Moment hierarchy for the spin-1/2 Heisenberg model on an eight-coordinated hexagonal net, J = (1, −0.8)

Spins 1/2 sit on an infinite eight-coordinated hexagonal net. Its 3D cell has three sites (A1 to A3), and A2(1,0,0) is A2 shifted by (1,0,0) cells. Each cell's twelve bonds form two symmetry classes:
class 1, J₁ = 1: A1–A2, A1–A2(1,0,0), A1–A3, A1–A3(0,−1,0), A2–A3, A2–A3(−1,−1,0) (making sheets)
class 2, J₂ = −0.8: A1–A2(1,1,1), A1–A2(1,1,−1), A1–A3(1,0,1), A1–A3(1,0,−1), A2–A3(0,−1,1), A2–A3(0,−1,−1) (making one-dimensional strands)
H = Σ J Sᵢ·Sⱼ counts each bond once, with ħ = 1. Bound the ground-state energy per site, e.

Bounds and proved ranges are rounded outwards (lower ends down, upper ends up), and a tiny safety margin can shift even round values. Gaps and percentages come from the printed numbers.

Let c₁, c₂ be the means of ⟨S·S⟩ over each class. Then e = 2c₁ − 1.6 c₂. Adding angular momenta shows −c₂ ≥ −1/4 on a bond and 3c₁ ≥ −3/4 on a triangle (A1, A2, A3). Multiplying by 1.6 and 2/3 and summing gives e ≥ −0.9000.

Any state bounds e from above. These repeat a unit along the given cell vectors, perhaps with commuting or disjoint gates on top, so that interval arithmetic can evaluate them on the infinite lattice.
optimized unit | repeated by | e ≤
nine unentangled spins | (2,1,0) (1,2,0) (0,0,1) | −0.65 + 10⁻⁶
nine spins with 36 commuting gates exp(−iθSᶻSᶻ), one a bond, in local axes | (2,1,0) (1,2,0) (0,0,1) | −0.7050
one 9-site cluster | (2,1,0) (1,2,0) (0,0,1) | −0.6877
one 9-site cluster joined by two 3-site gates | (2,1,0) (1,2,0) (0,0,1) | −0.7066

The matrix ⟨P†Q⟩ over any list of operators is positive semidefinite in every state. A ground state averaged over symmetries keeps its energy, so entries can be equated under translations and 12 point operations, and many vanish or coincide by spin symmetries and time reversal. Optimizing over the remaining entries, or moments, is a semidefinite program, whose dual certificate is verified in interval arithmetic. The list is centred on A1, with 1 included, and reach is the sum of an operator's sites' distances from the centre, in bonds. For example, with A1, A2, A3(1,0,1) as sites 0 to 2, the matrix's real part, summed over components, includes
P \ Q | S₀ | S₁ | S₂ | iS₀×S₁ | iS₀×S₂
S₀ | 3/4 | c₁ | c₂ | −c₁ | −c₂
S₁ | c₁ | 3/4 | ⟨S₁·S₂⟩ | c₁ | 0
S₂ | c₂ | ⟨S₁·S₂⟩ | 3/4 | 0 | c₂
iS₀×S₁ | −c₁ | c₁ | 0 | 3/8 − (1/2)c₁ | (1/2)⟨S₁·S₂⟩
iS₀×S₂ | −c₂ | 0 | c₂ | (1/2)⟨S₁·S₂⟩ | 3/8 − (1/2)c₂

rung | operators added (how many) | moments | e ≥ | relative gap to −0.7066 | uncertified c₁, c₂ | seconds
1 | Sᵢ to reach 1 (9) | 11 | −1.9501 | 176% | −0.38, 0.75 | <0.1
2 | Sᵢ to reach 2 (51) | 61 | −1.9501 | 176% | −0.38, 0.75 | <0.1
3 | Sᵢ·Sⱼ on bonds to reach 2 (10) | 66 | −0.8990 | 27% | −0.25, 0.25 | <0.1
4 | Sᵢ×Sⱼ on bonds to reach 2 (10) | 76 | −0.8175 | 16% | −0.23, 0.22 | <0.1
5 | rank-2 SᵢSⱼ on bonds to reach 2 (10) | 76 | −0.8175 | 16% | −0.23, 0.22 | <0.1
6 | products of spins two steps apart to reach 2 (204) | 948 | −0.7794 | 10% | −0.22, 0.21 | 0.8
7 | three-spin products to reach 2 (112) | 948 | −0.7734 | 9.5% | −0.21, 0.22 | 2
8 | Sᵢ·Sⱼ on bonds to reach 4 (98); Sᵢ×Sⱼ on bonds to reach 4 (98); rank-2 SᵢSⱼ on bonds to reach 4 (98); three-spin products to reach 3 (320) | 4463 | −0.7533 | 6.6% | −0.20, 0.22 | 46
Rank 2 is the symmetric traceless part of the tensor product, and pairs two steps apart get all three products. Three-spin products live on connected triples, as Sᵢ(Sⱼ·Sₖ) and Sᵢ·(Sⱼ×Sₖ). The levels of a bond require −c₂ ≥ −0.25, but rungs 1 and 2 have −0.75 and −0.75. Rung 3 has −0.25.

Starting from rung 7's −0.7734, each group of operators is either dropped or extended by one shell, and the extensions' gains were used to choose rung 8:
operators | e ≥ if dropped | next reach (how many) | moments | e ≥ if extended
Sᵢ | −0.7756 | 3 (153) | 3195 | −0.7621
Sᵢ·Sⱼ on bonds | −0.7734 | 3 (62) | 1672 | −0.7706
Sᵢ×Sⱼ on bonds | −0.7740 | 3 (62) | 2351 | −0.7623
rank-2 SᵢSⱼ on bonds | −0.7734 | 3 (62) | 2979 | −0.7734
products of spins two steps apart | −0.7953 | not run | – | –
three-spin products | −0.7794 | 3 (320) | 2979 | −0.7576
Dropping products of spins two steps apart costs most, 0.0219 or 33% of that rung's gap. Of the extensions that were run, that of three-spin products gains most, 0.0158 or 24% of that rung's gap. Adding Sᵢ·Sⱼ on bonds gained 1.0511 at first, but none of that is lost by dropping them now.

Rung 8 raises the −0.9000 worked out above to −0.7533, with a separate certificate that isn't printed. So −0.7533 ≤ e ≤ −0.7066, which is 0.0566 to 0.1033 below the unentangled state's −0.65. Diagonalizing 18 sites with periods (1,1,−2) (1,0,2) (0,1,2) gives an uncertified −0.5933, which the upper bound rules out for the infinite lattice. Minimizing and maximizing a mean under rung 7 and e ≤ −0.7066 bounds it too.
symmetry-averaged mean | rung 8, uncertified | best trial state | proved range
c₁ | −0.199 | −0.171 | −0.237 to −0.153
c₂ | 0.223 | 0.227 | ≥ 0.146
S·S on A1–A3(1,0,0) (2 steps) | 0.219 | not run | ≥ −0.016
S·S on A1–A2(0,0,1) (2 steps) | −0.120 | not run | −0.170 to 0.037
S·S on A1–A1(0,0,1) (3 steps) | 0.231 | not run | ≥ −0.164
S·S on A1–A1(1,1,0) (3 steps) | −0.104 | not run | ≥ −0.457

At other values of J₂, rung 7 and a state with commuting gates, its repeating unit and angles chosen afresh for each row, give these bounds, beside the rung's uncertified means:
J₂ | e ≥ | e ≤ | relative gap | c₁ | c₂ | S·S on A1–A3(1,0,0)
−1.4 | −1.0486 | −0.9877 | 6.2% | −0.20 | 0.23 | 0.23
−1.2 | −0.9552 | −0.8921 | 7.1% | −0.20 | 0.23 | 0.23
−1 | −0.8634 | −0.7977 | 8.2% | −0.20 | 0.23 | 0.23
−0.6 | −0.6865 | −0.6147 | 12% | −0.22 | 0.21 | 0.21
−0.4 | −0.6045 | −0.5282 | 14% | −0.22 | 0.20 | 0.19
0 | −0.4925 | −0.3769 | 31% | −0.25 | 0.00 | 0.001